Glauber dynamics of the Ising ferromagnet on the square lattice with diagonals

Every site of the square lattice with diagonals (each site has 4 axial bonds and 4 diagonal bonds) has a spin + or −. A configuration's weight has a factor 6/5 per axial bond with equal spins and 3/2 per diagonal bond with equal spins. At rate 1 each site is redrawn given the rest. Bound the generator's least nonzero decay rate Δ, for all large periodic systems whose sides are multiples of 6 cells.

All bounds and ranges are rounded outwards (lower limits down, upper ones up).

Dobrushin's bound. A one-site difference between two coupled copies heals at rate 1. It spreads to a neighbour no faster than its influence, the total variation by which it changes that neighbour's law. So Δ ≥ 1 − Σ influence. Throughout, outside neighbours are treated as independent, even if shared or adjacent, which only adds cases. A site's law, as one neighbour (the partner) changes, with one row for each value of its odds:
other neighbours | odds +:− without the partner | P(+) if the partner is +, − | influence (decimals rounded up)
axial bond (largest only):
axial +++, diagonal ++−− | 216:125 | 1296/1921, 36/61 | 0.0845
axial +++, diagonal +−−− | 96:125 | 576/1201, 16/41 | 0.0894
axial ++−, diagonal ++−− | 6:5 | 36/61, 1/2 | 11/122
axial ++−, diagonal +−−− | 8:15 | 16/41, 4/13 | 44/533
axial +−−, diagonal +++− | 15:8 | 9/13, 25/41 | 44/533
axial +−−, diagonal ++−− | 5:6 | 1/2, 25/61 | 11/122
axial −−−, diagonal +++− | 125:96 | 25/41, 625/1201 | 0.0894
axial −−−, diagonal ++−− | 125:216 | 25/61, 625/1921 | 0.0845
diagonal bond (largest only):
axial ++++, diagonal +−− | 864:625 | 1296/1921, 576/1201 | 0.1951
axial ++++, diagonal −−− | 384:625 | 576/1201, 256/881 | 0.1891
axial +++−, diagonal +−− | 24:25 | 36/61, 16/41 | 500/2501
axial ++−−, diagonal ++− | 3:2 | 9/13, 1/2 | 5/26
axial ++−−, diagonal +−− | 2:3 | 1/2, 4/13 | 5/26
axial +−−−, diagonal ++− | 25:24 | 25/41, 25/61 | 500/2501
axial −−−−, diagonal +++ | 625:384 | 625/881, 625/1201 | 0.1891
axial −−−−, diagonal ++− | 625:864 | 625/1201, 625/1921 | 0.1951
With the largest influences rounded up, 1 − (4·11/122 + 4·1/5) is about −0.16, so it fails.

Pairs. Minus the generator is a sum H of projectors hₓ = 1 − (conditional average over site x), which commute unless adjacent, so H² ≥ H + Σ{h,h′} over bonds. Also {h,h′} ≥ −c(h + h′), with c the two sites' maximal correlation given the rest. The largest distinct values:
bond | their odds without each other | joint weights | c²
axial | 6:5, 6:5 | [[36,25], [25,25]] | 275²/(61·50·61·50) = 121/14884
diagonal | 24:25, 24:25 | [[576,400], [400,625]] | 200000²/(976·1025·976·1025) = 0.0400
So the largest c on each bond equals the largest influence, and this gains nothing on Dobrushin.

Clusters. A semidefinite program shares the products in H² among the bonds and the connected sets of k sites, so that each set's Σb{h,h′} + Σah is ≥ 0 for every boundary. Then Δ ≥ 1 − Σa, summed over the sets that contain a site.
k | shapes | boundary cases | Δ ≥ (each a constant) | Δ ≥ (each a depends on the neighbours) | unknowns in the latter | seconds
2 | 2 | 420 | fails (≈ −0.16) | fails (≈ −0.072) | 80 | 0.3
3 | 4 | 15160 | fails (≈ −0.14) | fails (≈ −0.045) | 512 | 58

Upper bound. Δ ≤ ⟨H²⟩/⟨H⟩ for any test function. Take Σεₓuₓ, with u = 1, −1 on +, − and ε of one sign. With dₓ = hₓuₓ, the ratio is 1 + 2Σ_bonds Re(ε*ε′)⟨dd′⟩/Σ_sites |ε|²⟨d²⟩. Each average lies between its extremes over all boundary conditions of a surrounding patch:
patch | ⟨d²⟩ | ⟨dd′⟩ axial | ⟨dd′⟩ diagonal | Δ ≤
14 sites (0.08 s) | 0.533 to 0.832 | −0.0667 to −0.0292 | −0.149 to −0.068 | 0.533
20 sites (2 s) | 0.569 to 0.808 | −0.062 to −0.0332 | −0.14 to −0.075 | 0.465
Per cell, the last is 1 + (−4·0.0332 − 4·0.075)/(0.808). So Δ ≤ 0.465, and none of these lower bounds is positive.